Bounds on the magnetization of the extended Hubbard model of poly(2,6-pyridinylene)

An infinite chain of C5H3N units is modelled by one π orbital on each of the sites A, C, D, E, F (carbon); B (imine nitrogen). Each cell's bonds, with the far end's cell offset in brackets, are of four types:
  α: A–B, B–C, with t = 2.4
  β: A–F, C–D, with t = 2.4
  γ: D–E, E–F, with t = 2.4
  δ: C–A(1), with t = 2.2
Coordination numbers are 3 for A and C, and 2 for B, D, E and F.

  H = Σ_bonds [−t T_ij + V q_i q_j] + Σ_sites [(U/2) q_i² + ε q_i],

with T_ij = Σ_σ (c†_iσ c_jσ + h.c.) and q_i = n_i − 1. Here V = 1 and U = 5; ε = 0 on A, C, D, E and F; ε = −1.2 on B. Energies are in eV. There is n = 1 electron per site. Let m be twice the total Sᶻ per site, and e(m) the lowest energy per site at that m. How large can m be in a ground state, with and without a field term −b m?

Bounds are rounded outwards (lower ones down, upper ones up), the lines' intercepts down and trial values Φ up. Percentages come from the printed numbers, and the percentage of saturation is rounded up.

Lower bounds come from Anderson's argument. In a symmetry-averaged state equivalent terms have equal means, so one cell of H − μ Σ q_i − 2bSᶻ has the same mean as any cluster operator h with the same total coefficient for each type of term. That mean is at least the lowest level of h over all particle numbers, or the sum of these if several clusters share h. The equivalent sites are A ~ C and D ~ F. The coefficients are optimized on the sites B0 C0 D0 A1 (I) and A0 D0 E0 F0 (II), and then on A0 B0 C0 D0 E0 F0 A1, there with T_ij and S_i·S_j allowed on further pairs (S_i the spin at i), in 6 s a point. Sites are named by position, so B1 is site B of cell 1. Upper bounds are from matrix-product states of bond dimension up to 56. The gap between the two is given relative to the energy 2.420 that the lowest trial state gains over uncorrelated sites, filled at random so as to minimize just the on-site terms. These have energy 0.

At m = 1/6, with sites numbered from 1 as listed, the coefficients on four sites, at μ = −0.08 and b = 0.81, round to
  h on I = −4.8 T_12 − 3.26 T_23 − 2.2 T_24 + 5.25 q_2² − 0.03 q_4² + 2.5 q_1² + 0.57 q_3² + 2 q_1 q_2 + 1.63 q_2 q_3 + q_2 q_4 − 1.12 q_1 + 0.12 q_2 + 0.05 q_4 + 0.02 q_3 − 2.21 Sᶻ_2 + 0.03 Sᶻ_4 − 1.62 Sᶻ_1 + 0.19 Sᶻ_3.
  h on II = −1.54 T_14 − 1.9 T_23 − 2.9 T_34 − 0.22 q_1² + 0.71 q_2² + 3.72 q_4² + 2.5 q_3² + 0.37 q_1 q_4 + 0.21 q_2 q_3 + 1.79 q_3 q_4 − 0.01 q_1 + 0.01 q_2 + 0.13 q_4 + 0.08 q_3 − 1.06 Sᶻ_1 − 1.11 Sᶻ_2 − 2.32 Sᶻ_4 − 1.62 Sᶻ_3.
With 0, 1, 2, … electrons the lowest levels are about 13.85, −0.95, −8.91, −10.113, −10.111, −10.106, −9.71, −2.55, 11.99 on I; 8.87, −0.56, −4.81, −6.586, −6.591, −6.587, −4.77, −0.35, 9.29 on II. The proved minima give e ≥ [−10.1129 − 6.5912 + 0.81]/6 ≥ −2.650. Keeping more decimals of the minima gives −2.649.

At m = 5/6, the coefficients on four sites, at μ = 0.09 and b = 4.32, round to
  h on I = −4.8 T_12 − T_23 − 2.2 T_24 + 5.33 q_2² − 0.47 q_4² + 2.5 q_1² + 1.51 q_3² + 2 q_1 q_2 + 4.78 q_2 q_3 + q_2 q_4 − 1.29 q_1 + 0.2 q_2 − 0.37 q_4 − 0.29 q_3 − 10.49 Sᶻ_2 − 3.24 Sᶻ_4 − 8.64 Sᶻ_1 − 2.21 Sᶻ_3.
  h on II = −3.8 T_14 − 1.16 T_23 − 3.64 T_34 + 0.14 q_1² + 0.32 q_2² + 3.17 q_4² + 2.5 q_3² − 2.78 q_1 q_4 + 1.03 q_2 q_3 + 0.97 q_3 q_4 − 0.01 q_1 + 0.03 q_2 + 0.08 q_4 − 0.09 q_3 − 3.55 Sᶻ_1 − 1.59 Sᶻ_2 − 13.48 Sᶻ_4 − 8.64 Sᶻ_3.
The levels are about 18.40, −2.28, −8.50, −11.57, −12.301, −12.293, −9.87, −5.74, 14.90 on I; 5.34, −7.36, −12.68, −13.631, −13.631, −13.626, −12.62, −7.34, 5.36 on II. The proved minima give e ≥ [−12.3009 − 13.6315 + 4.32 × 5]/6 ≥ −0.723. A separate certificate, not shown, has less rounded coefficients, and its own minima over all particle numbers give −0.721.

The table's other lower bounds, including all those on 7 sites, come from separate certificates that are not shown. Unless stated otherwise, what follows uses the better lower bound in each row. Full polarization is m = 1. Each certificate holds at every m, as a line of slope b below e(m).
m | lower bound, 4 sites | lower bound, 7 sites | upper bound | gap | the better bound's line
0 | −2.693 | −2.458 | −2.420 | 1.6% | −2.458
1/6 | −2.649 | −2.355 | −2.187 | 6.9% | −2.586 + 1.383m
1/3 | −2.432 | −2.062 | −1.932 | 5.4% | −2.736 + 2.022m
1/2 | −2.092 | −1.712 | −1.585 | 5.2% | −2.81 + 2.196m
2/3 | −1.442 | −1.277 | −1.176 | 4.2% | −3.188 + 2.866m
5/6 | −0.721 | −0.680 | −0.626 | 2.2% | −4.075 + 4.074m
The fully polarized state is a single product state, with e(1) = 0 exactly.

Without a field, no line may lie above a trial energy at the ground state's m. Here the state with m = 0 reaches −2.420, so m ≤ (−2.420 + 2.586)/1.383 ≤ 0.13. That is 13% of saturation at most. By convexity and spin reversal e(0) is the minimum, so full polarization costs at least 0.000 + 2.420 = 2.42 and at most 0.000 + 2.458 = 2.458 eV per site. To beat the state with m = 5/6, saturation needs b ≥ (0.000 + 0.626)/(1/6) ≥ 3.756.

In a field, m minimizes e − bm. A line a + sm and a trial value Φ of e − bm then require a + (s − b)m ≤ Φ.
  At b = 1 the state with m = 0 reaches −2.420, so m ≤ (−2.420 + 2.736)/(2.022 − 1) ≤ 0.31.
  At b = 1.5 the state with m = 1/6 reaches −2.437, so m ≤ (−2.437 + 2.810)/(2.196 − 1.5) ≤ 0.54.
  At b = 2.5 the state with m = 2/3 reaches −2.842, so m ≥ (−2.842 + 2.586)/(1.383 − 2.5) ≥ 0.22 and m ≤ (−2.842 + 4.075)/(4.074 − 2.5) ≤ 0.79.
  At b = 3.5 the state with m = 5/6 reaches −3.542, so m ≥ (−3.542 + 2.810)/(2.196 − 3.5) ≥ 0.56 and m ≤ (−3.542 + 4.075)/(4.074 − 3.5) ≤ 0.93.

Convexity also brackets the field that holds a given m between chords:
  m = 1/6: b ≥ (−2.355 + 2.420)/(1/6) ≥ 0.39 and b ≤ (−1.585 + 2.355)/(1/3) ≤ 2.31
  m = 1/3: b ≥ (−2.062 + 2.420)/(1/3) ≥ 1.07 and b ≤ (−1.176 + 2.062)/(1/3) ≤ 2.66
  m = 1/2: b ≥ (−1.712 + 2.187)/(1/3) ≥ 1.42 and b ≤ (−1.176 + 1.712)/(1/6) ≤ 3.22
  m = 2/3: b ≥ (−1.277 + 1.932)/(1/3) ≥ 1.96 and b ≤ (0.000 + 1.277)/(1/3) ≤ 3.84
  m = 5/6: b ≥ (−0.680 + 1.176)/(1/6) ≥ 2.97 and b ≤ (0.000 + 0.680)/(1/6) ≤ 4.08